The scattering length of the potential e^(−r) + 30e^(−6r) in the s wave, bounded by its Born series

In the continuum in three dimensions, H = −∇² + g v(r) (ħ = 1, mass ½), with v(r) = e^(−r) + 30e^(−6r). At zero energy and ℓ = 0 the radial function R approaches 1 − a/r. How tightly do N Born terms confine a at g = 3 and g = −0.56, and what changes with v multiplied by e^(−r)?

Bounds are rounded outwards (lower ones down, upper ones up), as is the limit on the eigenvalues x, but coefficients in formulas go to the nearest. Percentages, except shares of μ, come from the printed numbers.

Expand r R = Σ(−g)ⁿfₙ from the free solution f₀ = r. Later orders are bounded and solve −fₙ₊₁″ = v fₙ with fₙ₊₁(0) = 0. Then a = m₀g − m₁g² + m₂g³ − …, with mₙ = fₙ₊₁(∞).

v f₀ = r e^(−r) + 30r e^(−6r)
f₁ = 41/18 − (2 + r)e^(−r) − (5/18 + 5r/6)e^(−6r)
m₀ = 41/18 ≈ 2.277778
v f₁ = 41e^(−r)/18 − (2 + r)e^(−2r) + 205e^(−6r)/3 − (1085/18 + 185r/6)e^(−7r) − (25/3 + 25r)e^(−12r)
f₂ = 571715/296352 − 41e^(−r)/18 + (3/4 + r/4)e^(−2r) − 205e^(−6r)/108 + (8705/6174 + 185r/294)e^(−7r) + (25/288 + 25r/144)e^(−12r)
m₁ = 571715/296352 ≈ 1.929175
m₂ ≈ 1.923800, m₃ ≈ 1.999041, m₄ ≈ 2.102619, m₅ ≈ 2.219835, m₆ ≈ 2.346311

These are moments of a positive measure μ on the eigenvalues x of the Birman–Schwinger kernel K = √v (−∇²)⁻¹ √v, and a = ∫ g dμ/(1 + gx). Here Tr K = 11/6 ≈ 1.8333 and Tr K² = 4429/3528 ≈ 1.2554, which exceeds each x², so 0 < x < 1/0.89. For g > −0.89, Jensen's inequality for dμ shows that (41g/18)/(1 + 571715g/675024) is below a for repulsion and above it for attraction. For x dμ it gives a ≤ 41g/18 − (571715g²/296352)/(1 + 0.997214g). For (1 − 0.89x)dμ, whose mean is (m₁ − 0.89m₂)/(m₀ − 0.89m₁) ≈ 0.386927, it gives a ≥ 0.855372g/(1 + 0.386927g) + 1.42241g/(1 + 100g/89). With m₀m₂ − m₁² ≈ 0.66027, m₀m₃ − m₁m₂ ≈ 0.84202 and m₁m₃ − m₂² ≈ 0.15549, the two-point Gauss rule sharpens the first formula to (41g/18 + 0.975605g²)/(1 + 1.27527g + 0.235501g²). Decimals are shown rounded, while these formulas, the Born sums and the bounds use unrounded ones. The tables use such rules for N moments, fixing nodes at the ends of the range as needed (Radau, Lobatto), and gaps are relative to a as found by direct integration.

At g = 3 the series diverges, its radius being below m₀/m₁ ≈ 1.181:
N | Born sum | lower | upper | gap
1 | 6.833 | 1.56 | 6.84 | 232%
2 | −10.53 | 1.92 | 2.87 | 42%
3 | 41.41 | 2.16 | 2.49 | 15%
4 | −120.5 | 2.248 | 2.359 | 4.9%
5 | 390.4 | 2.256 | 2.2764 | 0.90%
6 | −1228 | 2.27072 | 2.2747 | 0.18%
7 | 3904 | 2.27083 | 2.271175 | 0.015%
Direct integration (uncertified) gives 2.271123, so the upper bound has 79% of the slack at N = 4.

At g = −0.56 the sector has no bound state, since 0.56 < 0.89:
N | Born sum | lower | upper | gap
1 | −1.276 | −3.45 | −1.27 | 81%
2 | −1.881 | −2.91 | −2.42 | 18%
3 | −2.218 | −2.760 | −2.645 | 4.3%
4 | −2.415 | −2.723 | −2.6955 | 1.0%
5 | −2.531 | −2.7022 | −2.69844 | 0.14%
6 | −2.599 | −2.69887 | −2.6986092 | 0.0097%
Direct integration (uncertified) gives −2.6986131, so the four-term sum misses by 11% and the Gauss rule by 0.12%.

With v multiplied by e^(−r):
v f₀ = r e^(−2r) + 30r e^(−7r)
f₁ = 583/1372 − (1/4 + r/4)e^(−2r) − (60/343 + 30r/49)e^(−7r)
m₀ = 583/1372 ≈ 0.4249271
v f₁ = 583e^(−2r)/1372 − (1/4 + r/4)e^(−4r) + 8745e^(−7r)/686 − (5265/686 + 795r/98)e^(−9r) − (1800/343 + 900r/49)e^(−14r)
f₂ = 97121305/522764928 − 583e^(−2r)/5488 + (3/128 + r/64)e^(−4r) − 8745e^(−7r)/33614 + (19505/166698 + 265r/2646)e^(−9r) + (675/16807 + 225r/2401)e^(−14r)
m₁ ≈ 0.1857839
m₂ ≈ 0.09832378, m₃ ≈ 0.05378574
Now Tr K = 169/196 ≈ 0.86224 and Tr K² = 673147/2074464 ≈ 0.32449, so 0 < x < 1/1.75. For g > −1.75, 0.131413g/(1 + 0.137440g) + 0.293514g/(1 + 4g/7) ≤ a ≤ 583g/1372 − 0.185784g²/(1 + 0.529237g). At g = 3 that is 0.6035 ≤ a ≤ 0.629, around the integrated 0.61292, a gap of 4.2% instead of 15%. The Gauss rule (583g/1372 + 0.0825769g²)/(1 + 0.631546g + 0.0447305g²) gives a ≥ 0.61202. Numerically, the largest x is 1/1.813 instead of 1/0.9456, and its share of μ 75% instead of 74%.